Which solvable potential comes closest to the Debye-screened Cornell potential for bottom–charm mesons?

In the continuum in three dimensions, H = −0.4∇² + V(r), in GeV and GeV⁻¹, for a reduced mass of 1.25, with V(r) = −0.5e^(−0.1r)/r + 2(1 − e^(−0.1r)). With n radial nodes, bound the levels (n = 1, ℓ = 2), (n = 2, ℓ = 1), (n = 3, ℓ = 0) and (n = 2, ℓ = 3) by pointwise comparison with solvable potentials. Errors, in brackets, are relative to the binding energy below V(∞) = 2.

Bounds are rounded outwards (lower ones down, upper ones up). Errors and the gap come from the printed numbers.

Let U be V plus the centrifugal term. If U − W ≥ c everywhere, min–max puts each level above c plus W's level, and U − W ≤ c puts it below. Each c is proved in interval arithmetic, for rounded parameters. Only some of the forms tried are listed. On each side the last is the best, leaving aside any that barely improves on a simpler one. Errors are measured from the middle of the node count's interval.

For n = 1, ℓ = 2, U = −0.5e^(−0.1r)/r + 2(1 − e^(−0.1r)) + 2.4/r², and a validated node count gives 1.09455 < E < 1.09456.
- The Coulomb form, W = 0.4[s(s − 1)/r² − b/r], has the level 0.4[−b²/(2n + 2s)²]. With s = 3 and b = 7.35: W = 2.4/r² − 2.94/r and U − W ≥ 1.3069, tightest at r ≈ 4.4. Adding 0.4[−(7.35/8)²] ≈ −0.3376 gives E ≥ 0.969 (14%).
- The Pöschl–Teller form, W = 0.4[α²s(s − 1)/sinh²(αr) − α²b(b + 1) sech²(αr)], has the level 0.4[−α²(b − s − 2n)²] if b > s + 2n. With α = 0.16, s = 2.55 and b = 9.98: W = 0.0404736/sinh²(0.16r) − 1.122103296 sech²(0.16r) and U − W ≥ 1.38874, tightest at r ≈ 2.2 and 6.8. Adding 0.4[−(0.16·5.43)²] ≈ −0.30193 gives E ≥ 1.0868 (0.86%).
- From below, the search found no gain from moving s away from 3 in the Coulomb form.
- The oscillator form, W = 0.4[s(s − 1)/r² + b²r²], has the level 0.4[b(4n + 2s + 1)]. With s = 3 and b = 0.164: W = 2.4/r² + 0.0107584r² and U − W ≤ 0.4701, tightest at r ≈ 5.8. Adding 0.4[0.164·11] ≈ 0.7216 gives E ≤ 1.192 (11%).
- Pöschl–Teller, with α = 0.11, s = 3 and b = 18.2: W = 0.02904/sinh²(0.11r) − 1.6912896 sech²(0.11r) and U − W ≤ 2.003, tightest at r ≈ 5.0 and ∞. Adding 0.4[−(0.11·13.2)²] ≈ −0.8433 gives E ≤ 1.160 (7.2%).
- The trigonometric Rosen–Morse form, W = 0.4[s(s − 1)α²/sin²(αr) − bα cot(αr)], has the level 0.4[−b²/(2n + 2s)² + α²(n + s)²] inside a wall at π/α. With α = 0.19, s = 3.88 and b = 7.35: W = 0.161358336/sin²(0.19r) − 0.5586 cot(0.19r) and U − W ≤ 0.98695, tightest at r ≈ 2.3 and 6.7. Adding 0.4[0.9272² − (7.35/9.76)²] ≈ 0.11703 gives E ≤ 1.1040 (1.0%).
- From above, the search found no gain from moving s away from 3 in the oscillator form.
The gap is 1.9%. This is how far the two best curves lie from U:
r | 1.6 | 2.6 | 5.9 | 7.5 | 9.1
probability inside r | 2% | 15% | 49% | 85% | 98%
Pöschl–Teller, below | 0.0256 | 0.0034 | 0.0031 | 0.0022 | 0.0227
trigonometric Rosen–Morse, above | 0.0403 | 0.0028 | 0.0029 | 0.0033 | 0.0397

For n = 2, ℓ = 1, U = −0.5e^(−0.1r)/r + 2(1 − e^(−0.1r)) + 0.8/r², and a validated node count gives 1.1732 < E < 1.1733.
- Coulomb, with s = 2 and b = 7.3: W = 0.8/r² − 2.92/r and U − W ≥ 1.3023, tightest at r ≈ 4.4. Adding 0.4[−(7.3/8)²] ≈ −0.3331 gives E ≥ 0.969 (25%).
- Pöschl–Teller, with α = 0.17, s = 1.56 and b = 9.94: W = 0.010098816/sinh²(0.17r) − 1.257076016 sech²(0.17r) and U − W ≥ 1.372, tightest at r ≈ 1.4 and 7.4. Adding 0.4[−(0.17·4.38)²] ≈ −0.2218 gives E ≥ 1.150 (2.8%).
- Oscillator, with s = 2 and b = 0.146: W = 0.8/r² + 0.0085264r² and U − W ≤ 0.5558, tightest at r ≈ 6.6. Adding 0.4[0.146·13] ≈ 0.7592 gives E ≤ 1.315 (17%).
- Pöschl–Teller, with α = 0.099, s = 2 and b = 19.7: W = 0.0078408/sinh²(0.099r) − 1.598699916 sech²(0.099r) and U − W ≤ 2.0041, tightest at r ≈ 6.0 and ∞. Adding 0.4[−(0.099·13.7)²] ≈ −0.7358 gives E ≤ 1.269 (12%).
- Trigonometric Rosen–Morse, with α = 0.2, s = 2.82 and b = 6.12: W = 0.0821184/sin²(0.2r) − 0.4896 cot(0.2r) and U − W ≤ 0.9904, tightest at r ≈ 1.5 and 7.6. Adding 0.4[0.964² − (6.12/9.64)²] ≈ 0.2105 gives E ≤ 1.201 (3.4%).

For n = 3, ℓ = 0, U = −0.5e^(−0.1r)/r + 2(1 − e^(−0.1r)), and a validated node count gives 1.2421 < E < 1.2422.
- Coulomb, with s = 1 and b = 7.33: W = −2.932/r and U − W ≥ 1.305, tightest at r ≈ 4.4. Adding 0.4[−(7.33/8)²] ≈ −0.3358 gives E ≥ 0.969 (36%).
- Pöschl–Teller, with α = 0.23, s = 0.63 and b = 8.74: W = −0.004932396/sinh²(0.23r) − 1.801300016 sech²(0.23r) and U − W ≥ 1.2377, tightest at r ≈ 0.36 and 7.2. Adding 0.4[−(0.23·2.11)²] ≈ −0.0942 gives E ≥ 1.143 (13%).
- Oscillator, with s = 1 and b = 0.129: W = 0.0066564r² and U − W ≤ 0.6495, tightest at r ≈ 7.6. Adding 0.4[0.129·15] ≈ 0.7740 gives E ≤ 1.424 (24%).
- Pöschl–Teller, with α = 0.094, s = 1 and b = 20.4: W = −1.542977664 sech²(0.094r) and U − W ≤ 2.0011, tightest at r ≈ 6.7 and ∞. Adding 0.4[−(0.094·13.4)²] ≈ −0.6346 gives E ≤ 1.367 (16%).
- Trigonometric Rosen–Morse, with α = 0.21, s = 1.82 and b = 4.75: W = 0.026325936/sin²(0.21r) − 0.399 cot(0.21r) and U − W ≤ 1.0058, tightest at r ≈ 0.94 and 8.5. Adding 0.4[1.0122² − (4.75/9.64)²] ≈ 0.3127 gives E ≤ 1.319 (10%).

For n = 2, ℓ = 3, U = −0.5e^(−0.1r)/r + 2(1 − e^(−0.1r)) + 4.8/r², and a validated node count gives 1.40098 < E < 1.40099.
- Coulomb, with s = 4 and b = 11.5: W = 4.8/r² − 4.6/r and U − W ≥ 1.6226, tightest at r ≈ 6.2. Adding 0.4[−(11.5/12)²] ≈ −0.3674 gives E ≥ 1.255 (24%).
- Pöschl–Teller, with α = 0.12, s = 3.41 and b = 14: W = 0.047336256/sinh²(0.12r) − 1.2096 sech²(0.12r) and U − W ≥ 1.64201, tightest at r ≈ 10. Adding 0.4[−(0.12·6.59)²] ≈ −0.25015 gives E ≥ 1.3918 (1.5%).
- Kratzer, with s = 8.82 and b = 31: W = 27.58896/r² − 12.4/r and U − W ≤ 2.2957, tightest at r ≈ 5.2 and 24. Adding 0.4[−(31/21.64)²] ≈ −0.8209 gives E ≤ 1.475 (12%).
- Pöschl–Teller, with α = 0.089, s = 4 and b = 21: W = 0.0380208/sinh²(0.089r) − 1.4638008 sech²(0.089r) and U − W ≤ 2.0012, tightest at r ≈ 7.6 and 99. Adding 0.4[−(0.089·13)²] ≈ −0.5355 gives E ≤ 1.466 (11%).
- Trigonometric Rosen–Morse, with α = 0.12, s = 5.51 and b = 12.4: W = 0.143136576/sin²(0.12r) − 0.5952 cot(0.12r) and U − W ≤ 1.3606, tightest at r ≈ 10. Adding 0.4[0.9012² − (12.4/15.02)²] ≈ 0.0522 gives E ≤ 1.413 (2.0%).

By these comparisons, the step from (n = 1, ℓ = 2) up to (n = 2, ℓ = 1) is between 0.046 and 0.115, which proves their order.